Bazley's bounds for two particles on a 3-sphere, with van der Waals repulsion

Two spin-½ fermions on the surface of a 3-sphere in ℝ⁴ have H = −½(∇₁² + ∇₂²) + V, with V = 3/r⁶ along the chord r, for unit radius. E is the lowest level of symmetry ¹P°, whose states are functions of r times z₁ + z₂.

Bounds are rounded outwards (lower ones down, upper ones up). Gaps come from the printed numbers.

Write the state as f(r) times the free state with orbital momenta 0 and 1. On f, H = 3/2 + K + V, and means ⟨…⟩ have the weight r²(4 − r²)^(3/2) on [0, 2]. Here Krᵏ = ¼k(k + 6) rᵏ − k(k + 1) rᵏ⁻², so Kr² = −6 + 4r². ⟨Krᵏ⟩ = 0 gives ⟨r²⟩ = 3/2, ⟨r⁴⟩ = 3, ⟨r⁶⟩ = 7, ⟨r⁸⟩ = 18 and ⟨r¹⁰⟩ = 99/2.

K has eigenfunctions f₀ = 1 and f₁ = 1 − (2/3)r², at 0 and 4, and ⟨f₁²⟩ = ⟨1 − (4/3)r² + (4/9)r⁴⟩ = 1 − 2 + 4/3 = 1/3. If P projects on the first n, Schwarz's inequality gives Bazley's V ≥ P(PV⁻¹P)⁻¹P. K plus this smaller operator is an n × n matrix with all other levels untouched, so its levels are lower bounds. V⁻¹ = r⁶/3 needs
⟨f₀|r⁶|f₀⟩ = ⟨r⁶⟩ = 7
⟨f₀|r⁶|f₁⟩ = ⟨r⁶ − (2/3)r⁸⟩ = 7 − 12 = −5
⟨f₁|r⁶|f₁⟩ = ⟨r⁶ − (4/3)r⁸ + (4/9)r¹⁰⟩ = 7 − 24 + 22 = 5.
Normalized, V⁻¹ ≈ [[2.333, −2.887], [−2.887, 5.000]], which is inverted before rounding.
n = 1 gives the level 3/7 ≈ 0.429 < 4, so E − 3/2 ≥ 0.428.
For n = 2, inverting and adding K gives [[1.500, 0.866], [0.866, 4.700]], with lowest eigenvalue 3.1 − √(1.6² + 0.866²) ≈ 1.281 < 10, so E − 3/2 ≥ 1.280.

Against the weight's r², ⟨r⁻⁶⟩ diverges, so first-order theory gives no upper bound. Here are the bounds on E − 3/2, with gaps relative to V's shift of this level, about 1.76.
n | lower | below the final upper bound
1 | 0.428 | 76%
2 | 1.280 | 27%
4 | 1.732 | 1.8%
8 | 1.7585 | 0.31%
16 | 1.763815 | 0.0035%
32 | 1.76387615 | 1.6×10⁻⁵%
Inner projections and Rayleigh–Ritz on 24 powers of r, odd ones included and the trial ones starting at r² (0.24 s), give 1.76387616 ≤ E − 3/2 ≤ 1.76387643. Altogether 3.26387616 ≤ E ≤ 3.26387643.